The one-dimensional exponential model of H₂

Two electrons on a continuous line repel by w(r) = exp(−r/2), in atomic units. Fixed nuclei of charges 1 and 1 at x = −0.5 and 0.5 attract each with v(x) = −exp(−|x + 0.5|/2) − exp(−|x − 0.5|/2). E is the lowest singlet, and E′ the lowest triplet. Nuclear repulsion is not included.

Bounds, including those on v, orbital energies and Onsager's cost, are rounded outwards (lower ones down, upper ones up). Gaps and the percentage recovered come from the printed numbers.

Cutting the line at ±12 with Neumann conditions can only lower E, and v ≥ −0.006 outside. With one or two electrons out there, their repulsion dropped and the rest bounded as below, the energy is at least −1.230 − 0.006 = −1.236 or −2 × 0.006 = −0.012. So a lower bound for |x| < 12 holds on the whole line, up to −1.236.

At the nuclei, v(0.5) = −exp(−0.5) − 1 = −1.607. Inside the cuts, orbitals 1 to 7 have energies of at least −1.230, −0.615, −0.278, −0.099, −0.020, 0.014, 0.074. Dropping w gives E ≥ −2 × 1.230 = −2.460.

Onsager: w is positive definite, so the two electrons with countercharges 0.7 and 0.7 at −0.5 and 0.5 have energy ≥ 0, self-terms included. In place of their repulsion, v becomes −0.3 exp(−|x + 0.5|/2) − 0.3 exp(−|x − 0.5|/2), at a cost of ½(2 + 0.7² + 0.7²)w(0) + 0.49w(1) ≤ 1.788. The new levels inside the cuts give E ≥ −2 × 0.301 − 1.788 = −2.390, recovering 11% of w's effect (about 0.611).

A preliminary trial state gives E ≤ −1.84. Bazley's inequality w ≥ P[P(w + c)⁻¹P]⁻¹P − c holds for any projection P and shift c > 0. If P keeps the orbital products with energy under the cutoff −1.84 + c, all others stay at or above −1.84, and a finite matrix gives the bound. For the orbitals (1,1) alone, ⟨w⟩ ≈ 0.648 would become 1/0.9043 − 0.5 ≈ 0.606 at c = 0.5. The cutoff −1.34 keeps (1,1), (1,2) and (1,3), where 1/(w + 0.5) ≈ [[0.904, 0, −0.109], [0, 0.982, 0], [−0.109, 0, 1.312]]. From unrounded entries and orbital energies, H becomes [[−1.843, 0, 0.093], [0, −1.326, 0], [0.093, 0, −1.238]], which gives −1.857. The best trial state's main configurations in the first eight orbitals have these uncertified weights.
orbitals | energy | in that matrix's lowest state | in the best trial state (hard-wall orbitals)
(1,1) | −2 × 1.230 = −2.460 | 0.9779 | 0.9586
(1,3) | −1.230 − 0.278 = −1.508 | 0.0221 | 0.0250
(2,2) | −2 × 0.615 = −1.230 | left out | 0.0122
(1,5) | −1.230 − 0.020 = −1.250 | left out | 0.0013
(1,7) | −1.230 + 0.074 = −1.156 | left out | 0.0008
(2,4) | −0.615 − 0.099 = −0.714 | left out | 0.0006
all others | – | under 0.0005 | 0.0015

Rayleigh–Ritz with walls at ±12 gives upper bounds, and gaps are relative to w's effect, 0.611.
c | cutoff | Neumann states | lower | upper | gap | time
0.5 | −1.34 | 3 | −1.857 | −1.829 | 4.6% | 20 ms
0.7 | −1.14 | 8 | −1.8533 | −1.8444 | 1.5% | 30 ms
1.5 | −0.34 | 21 | −1.8504 | −1.8473 | 0.51% | 30 ms
3 | 1.16 | 97 | −1.84949 | −1.84871 | 0.13% | 40 ms
10 | 8.16 | 432 | −1.849198 | −1.849139 | 0.0097% | 0.17 s
30 | 28.16 | 1370 | −1.8491773 | −1.8491701 | 0.0012% | 2.4 s
So −1.8491773 ≤ E ≤ −1.8491701. The trial state has ⟨w⟩ ≈ 0.565 and largest natural occupations 1.971, 0.027, 0.002, under 0.001, with 1.00 and 1.00 electrons nearest to x = −0.5 and 0.5.

The same method encloses the other state.
state | bound without w (inside the cuts) | main orbitals and weight | lower | upper | minus E
lowest triplet | −1.845 | (1,2), 95% | −1.5060370 | −1.5060301 | [0.3431331, 0.3431472]

Moving the two nuclei gives:
distance | nuclear repulsion | that plus E | E′ − E
0.5 | w(0.5) = 0.7788 | [−1.15722, −1.15718] | [0.40105, 0.40110]
1 | w(1) = 0.60653066 | [−1.2426467, −1.2426394] | [0.3431331, 0.3431472]
1.5 | w(1.5) = 0.4724 | [−1.26486, −1.26481] | [0.26765, 0.26772]
2.5 | w(2.5) = 0.2865 | [−1.22965, −1.22961] | [0.12522, 0.12526]
So along this path the total has a local minimum between 1 and 2.5.